Temple's inequality for hard-core bosons on an open chain of five sites

The bonds ⟨ij⟩ are 1–2, 2–3, 3–4, 4–5. N bosons, at most one to a site, have H = Σ [V nᵢnⱼ − t(bᵢ†bⱼ + bⱼ†bᵢ)]. Enclose the lowest eigenvalue E₀ for
  (a) N = 3; t = 1; V = −1
  (b) N = 3; t = 2; V = −1
  (c) N = 3; t = 1; V = 2

Bounds on energies and overlaps are rounded outwards (lower ones down, upper ones up). Percentages come from the rounded numbers as printed.

(a) No off-diagonal element is positive, so by Perron–Frobenius some ground state is nonnegative and has every symmetry. Up to the site permutation (1 5)(2 4), the amplitudes (with their weights) are ψ₁ on 11100 (2), ψ₂ on 11010 (2), ψ₃ on 11001 (2), ψ₄ on 10110 (2), ψ₅ on 10101 (1), ψ₆ on 01110 (1). The weight w counts the configurations that share an amplitude. H is symmetric for the squared norm Σ wψ², and ⟨H⟩ = Σ wψ(Hψ)/Σ wψ². On the amplitudes, H acts as
  (Hψ)₁ = −2ψ₁ − ψ₂
  (Hψ)₂ = −ψ₁ − ψ₂ − ψ₃ − ψ₄
  (Hψ)₃ = −ψ₂ − ψ₃ − ψ₅
  (Hψ)₄ = −ψ₂ − ψ₄ − ψ₅ − ψ₆
  (Hψ)₅ = −2ψ₃ − 2ψ₄
  (Hψ)₆ = −2ψ₄ − 2ψ₆

Delete row and column 4. What is left maps (1, 1, 1, 1, 1) to (−3, −3, −3, −2, −2), so none of its levels is below the smallest entry-by-entry ratio of the second vector to the first (Barta). By interlacing, the second level of these equations is at least β = −3. Then ⟨(H − E₀)(H − β)⟩ ≥ 0 gives E₀ ≥ ⟨H⟩ − σ²/(β − ⟨H⟩), for a state of variance σ² with ⟨H⟩ < β (Temple), while E₀ ≤ ⟨H⟩.

ψ = (1, 2, 2, 3, 3, 4) has Hψ = (−4, −8, −7, −12, −10, −14), and
  ⟨ψ|ψ⟩ = 2 + 8 + 8 + 18 + 9 + 16 = 61
  ⟨ψ|Hψ⟩ = −8 − 32 − 28 − 72 − 30 − 56 = −226
  ⟨Hψ|Hψ⟩ = 32 + 128 + 98 + 288 + 100 + 196 = 842
So ⟨H⟩ = −226/61 ≤ −3.7049 and σ² = 842/61 − (226/61)² ≈ 0.0769. In terms of the three sums, Temple's bound is (β⟨ψ|Hψ⟩ − ⟨Hψ|Hψ⟩)/(β⟨ψ|ψ⟩ − ⟨ψ|Hψ⟩), so E₀ ≥ [−3·(−226) − 842]/[−3·61 + 226] = −164/43 ≥ −3.8140.

ψ = (3, 5, 4, 7, 6, 8) has Hψ = (−11, −19, −15, −26, −22, −30), and
  ⟨ψ|ψ⟩ = 18 + 50 + 32 + 98 + 36 + 64 = 298
  ⟨ψ|Hψ⟩ = −66 − 190 − 120 − 364 − 132 − 240 = −1112
  ⟨Hψ|Hψ⟩ = 242 + 722 + 450 + 1352 + 484 + 900 = 4150
So ⟨H⟩ = −1112/298 = −556/149 ≤ −3.7315 and σ² = 4150/298 − (1112/298)² ≈ 0.0018. Then E₀ ≥ [−3·(−1112) − 4150]/[−3·298 + 1112] = −407/109 ≥ −3.7340. This state's squared overlap with the ground state is at least (β − ⟨H⟩)/(β − E₀) (Eckart), and so by the lower bound at least 0.996.

Hence −3.7340 ≤ E₀ ≤ −3.7315, a gap of 0.14% of the trial energy's depth below the best unsymmetrized configuration (at −2). Numerically (uncertified) E₀ ≈ −3.73205, so the lower bound has 78% of the slack.

(b) Now
  (Hψ)₁ = −2ψ₁ − 2ψ₂
  (Hψ)₂ = −2ψ₁ − ψ₂ − 2ψ₃ − 2ψ₄
  (Hψ)₃ = −2ψ₂ − ψ₃ − 2ψ₅
  (Hψ)₄ = −2ψ₂ − ψ₄ − 2ψ₅ − 2ψ₆
  (Hψ)₅ = −4ψ₃ − 4ψ₄
  (Hψ)₆ = −4ψ₄ − 2ψ₆

Delete row and column 4. What is left maps (1, 1, 1, 1, 1) to (−4, −5, −5, −4, −2), so β = −5.

ψ = (1, 2, 2, 3, 3, 3) has Hψ = (−6, −14, −12, −19, −20, −18), and
  ⟨ψ|ψ⟩ = 2 + 8 + 8 + 18 + 9 + 9 = 54
  ⟨ψ|Hψ⟩ = −12 − 56 − 48 − 114 − 60 − 54 = −344
  ⟨Hψ|Hψ⟩ = 72 + 392 + 288 + 722 + 400 + 324 = 2198
So ⟨H⟩ = −344/54 = −172/27 ≤ −6.3703 and σ² = 2198/54 − (344/54)² ≈ 0.1221. Then E₀ ≥ [−5·(−344) − 2198]/[−5·54 + 344] = −239/37 ≥ −6.4595.

ψ = (5, 11, 10, 15, 16, 14) has Hψ = (−32, −71, −64, −97, −100, −88), and
  ⟨ψ|ψ⟩ = 50 + 242 + 200 + 450 + 256 + 196 = 1394
  ⟨ψ|Hψ⟩ = −320 − 1562 − 1280 − 2910 − 1600 − 1232 = −8904
  ⟨Hψ|Hψ⟩ = 2048 + 10082 + 8192 + 18818 + 10000 + 7744 = 56884
So ⟨H⟩ = −8904/1394 = −4452/697 ≤ −6.3873 and σ² = 56884/1394 − (8904/1394)² ≈ 0.0078. Then E₀ ≥ [−5·(−8904) − 56884]/[−5·1394 + 8904] = −6182/967 ≥ −6.3930. This state's squared overlap with the ground state is at least 0.995.

Hence −6.3930 ≤ E₀ ≤ −6.3873, a gap of 0.13% of the trial energy's depth below the best unsymmetrized configuration (at −2). Numerically E₀ ≈ −6.38847, so the lower bound has 79% of the slack.

(c) Now
  (Hψ)₁ = 4ψ₁ − ψ₂
  (Hψ)₂ = −ψ₁ + 2ψ₂ − ψ₃ − ψ₄
  (Hψ)₃ = −ψ₂ + 2ψ₃ − ψ₅
  (Hψ)₄ = −ψ₂ + 2ψ₄ − ψ₅ − ψ₆
  (Hψ)₅ = −2ψ₃ − 2ψ₄
  (Hψ)₆ = −2ψ₄ + 4ψ₆

Delete row and column 5. What is left maps (1, 2, 1, 2, 1) to (2, 0, 0, 1, 0), so β = 0.

ψ = (0, 1, 1, 2, 4, 1) has Hψ = (−1, −1, −3, −2, −6, 0), and
  ⟨ψ|ψ⟩ = 2 + 2 + 8 + 16 + 1 = 29
  ⟨ψ|Hψ⟩ = −2 − 6 − 8 − 24 = −40
  ⟨Hψ|Hψ⟩ = 2 + 2 + 18 + 8 + 36 = 66
So ⟨H⟩ = −40/29 ≤ −1.3793 and σ² = 66/29 − (40/29)² ≈ 0.3734. Then E₀ ≥ [−66]/[40] = −1.65.

ψ = (1, 4, 6, 6, 16, 2) has Hψ = (0, −5, −8, −10, −24, −4), and
  ⟨ψ|ψ⟩ = 2 + 32 + 72 + 72 + 256 + 4 = 438
  ⟨ψ|Hψ⟩ = −40 − 96 − 120 − 384 − 8 = −648
  ⟨Hψ|Hψ⟩ = 50 + 128 + 200 + 576 + 16 = 970
So ⟨H⟩ = −648/438 = −108/73 ≤ −1.4794 and σ² = 970/438 − (648/438)² ≈ 0.0258. Then E₀ ≥ [−970]/[648] = −485/324 ≥ −1.4970. This state's squared overlap with the ground state is at least 0.988.

Hence −1.4970 ≤ E₀ ≤ −1.4794, a gap of 1.2% of the trial energy's depth below the best unsymmetrized configuration (at 0). Numerically E₀ ≈ −1.4872, so the lower bound has 56% of the slack.